Is there a complete gap above band 2 of a hexagonal lattice with space group P6₃mc?

An atom in the infinite continuum has H = −∇² + V with

V = −0.8 sin 2z − 0.5 [sin x − sin y − sin(x − y)] sin z.

The coordinates are the phases bᵢ·r of the cell's reciprocal basis, so ∇² = ∂x² + ∂x∂y + ∂y² + 0.25∂z², with energies in units of ħ²b₁²/2m. Reciprocal vectors G = (h, j, l) have integer entries, and |G|² = h² + hj + j² + 0.25l². Bound Δ = min E₃(k) − max E₂(k), over the whole Brillouin zone of the primitive cell.

Bounds are rounded outwards (lower ones down, upper ones up), and squared distances are rounded up. Percentages and bounds on Δ come from the printed numbers, unless marked “before rounding” or “by slope”.

Term by term V ≥ −(0.8×1 + 0.5×3) = −2.3, and subdividing the cell proves V ≥ v = −1.83. Treated as separate oscillators (uncertified), the wells give Δ ≈ 1.1.

well at (in units of π) | per primitive cell | V | curvatures κ | quanta √(2κ) | lowest level
(2/3, 4/3, 0.32) | 2 | −1.82 | 0.550, 0.550, 0.996 | 1.05, 1.05, 1.41 | −0.07

Symmetry and time reversal leave 1/24 of the zone, a polyhedron with corners Γ = (0, 0, 0), A = (0, 0, 1/2), M = (1/2, 0, 0), L = (1/2, 0, 1/2), K = (1/3, 1/3, 0) and H = (1/3, 1/3, 1/2), where |k|² ≤ 19/48. Plane waves up to a cutoff give upper bounds. On the rest H(k) ≥ d(G) = (|G| − |k|max)² − 1.83. If every d exceeds 0.5, subtracting Σ V|G⟩⟨G|V/(d − 0.5) over them (Schur) gives a lower matrix, whose levels below 0.5 are lower bounds at every k. Where a coarse search puts the edges, the two matrices give:

G² up to | waves | least d | E₂ at H | E₃ at M
2 | 35 | (√2.25 − 0.629)² − 1.83 ≈ −1.1 | ≤ −0.194, no lower bound | ≤ 0.077, no lower bound
3.25 | 67 | (√4 − 0.629)² − 1.83 ≈ 0.05 | ≤ −0.263, no lower bound | ≤ 0.054, no lower bound
5.25 | 135 | (√6.25 − 0.629)² − 1.83 ≈ 1.7 | [−0.311, −0.299] | [0.0316, 0.0372]
9.25 | 301 | (√10 − 0.629)² − 1.83 ≈ 4.6 | [−0.30345, −0.30327] | [0.035667, 0.035755]

With 301 waves, the symmetry points and corners show that Δ ≤ 0.036 + 0.304 = 0.34:

k | levels for V = 0 | lower bands, roughly | E₂ | E₃
Γ | 0, 1/4 (×2) | −0.43 | [−0.397, −0.396] | [0.331, 0.333]
A | 1/16 (×2), 9/16 (×2) | −0.41 | [−0.416, −0.414] | [0.393, 0.394]
M | 1/4 (×2), 1/2 (×4) | −0.32 | [−0.315, −0.314] | [0.035, 0.036]
L | 5/16 (×4) | −0.32 | [−0.319, −0.318] | [0.046, 0.047]
K | 1/3 (×3) | −0.30 | [−0.304, −0.303] | [0.041, 0.042]
H | 19/48 (×6) | −0.30 | [−0.304, −0.303] | [0.062, 0.063]

In between, use that H(k) − |k|² is affine in k. Cut the domain into eight cells and freeze the two lowest states of each centre. Their top Ritz value is at least E₂ and convex in k, so the corners prove E₂ ≤ −0.210:

corners (worst 6 cells) | top Ritz value there
Γ, A, L, (1/6, 1/6, 1/4) | −0.350, −0.388, −0.210, −0.343
Γ, M, (1/6, 1/6, 0), (1/6, 1/6, 1/4) | −0.357, −0.228, −0.344, −0.339
(1/6, 1/6, 1/4), A, L, (1/6, 1/6, 1/2) | −0.340, −0.378, −0.238, −0.360
Γ, M, L, (1/6, 1/6, 1/4) | −0.318, −0.244, −0.238, −0.342
(1/6, 1/6, 0), M, K, (1/6, 1/6, 1/4) | −0.326, −0.270, −0.243, −0.320
(1/6, 1/6, 1/4), (1/6, 1/6, 1/2), L, H | −0.327, −0.342, −0.276, −0.243

For E₃, cut the domain afresh, and in each cell add to the lower matrix a large multiple of the projector on the centre's two lowest states. That has rank two, so the least eigenvalue μ is still at most E₃. For any point c, μ − |k − c|² is concave in k, so its least value at the corners bounds the whole cell. With rounded entries this gives E₃ ≥ −0.026:

corners (worst 6 cells) | μ there | c | squared distance to c | least difference
(1/4, 0, 1/4), A, L, (1/6, 1/6, 1/4) | 0.185, 0.387, −0.026, 0.164 | L | 0.079, 0.250, 0, 0.099 | −0.026
Γ, M, K, H | 0.302, 0.007, 0.008, 0.024 | (0.42, 0.16, 0.19) | 0.279, 0.029, 0.032, 0.047 | −0.024
(1/6, 1/6, 1/4), A, L, H | 0.163, 0.380, −0.005, 0.004 | (0.43, 0.15, 0.5) | 0.081, 0.272, 0.017, 0.026 | −0.022
(1/4, 0, 0), M, (1/4, 0, 1/4), (1/6, 1/6, 1/4) | 0.179, −0.016, 0.182, 0.164 | M | 0.063, 0, 0.079, 0.099 | −0.016
(1/4, 0, 1/4), M, L, (1/6, 1/6, 1/4) | 0.168, 0.006, 0.012, 0.156 | (0.5, 0, 0.23) | 0.063, 0.014, 0.019, 0.084 | −0.008
(1/6, 1/6, 1/4), M, L, H | 0.128, 0.026, 0.035, 0.037 | (0.42, 0.15, 0.23) | 0.061, 0.031, 0.036, 0.044 | −0.007

Conversely, E₂ ≥ −0.3029 at (5/16, 5/16, 0), found by the bisection below, and E₃ ≤ 0.035755 at M, so Δ ≤ 0.338655. The slack is the distance to that, as a share of its size. Now bisect the worst cell repeatedly, each half keeping its parent's bound if that is better. Here the corner values and distances aren't rounded. For comparison, the last column uses only that √(E + 1.83) has slope at most 1 in k, with at least as many cells.

cells | max E₂ ≤ | min E₃ ≥ | Δ ≥ | slack | time | Δ ≥, by slope
3 + 3 | −0.168 | −0.044 | 0.124 | 63% | 0.5 s | −1.724
8 + 8 | −0.210 | −0.026 | 0.184 | 46% | 1.8 s | −1.219
40 + 40 | −0.267 | 0.014 | 0.281 | 17% | 10 s | −0.521
200 + 200 | −0.2995 | 0.0348 | 0.3343 | 1.3% | 66 s | −0.086
800 + 200 | −0.3022 | 0.0348 | 0.3370 | 0.49% | 96 s | 0.098

So 0.3370 ≤ Δ ≤ 0.338655, and the gap is complete. Before rounding, the cutoff's uncertainty in the two levels behind the upper bound makes up 15% of this interval. The cells that could still hold the edges are too spread out to locate them. The oscillator estimate is about 3.2 to 3.3 times the gap.

The same proof at other depths gives:

V scaled by | max E₂ | min E₃ | Δ
0.25 | [0.313, 0.317] | [0.304, 0.310] | [−0.013, −0.003]
0.5 | [0.142, 0.147] | [0.247, 0.252] | [0.100, 0.110]
0.75 | [−0.067, −0.063] | [0.152, 0.155] | [0.215, 0.222]
1 | [−0.3029, −0.3022] | [0.0348, 0.035755] | [0.3370, 0.338655]

The gap opens between 0.25 and 0.5 times this depth.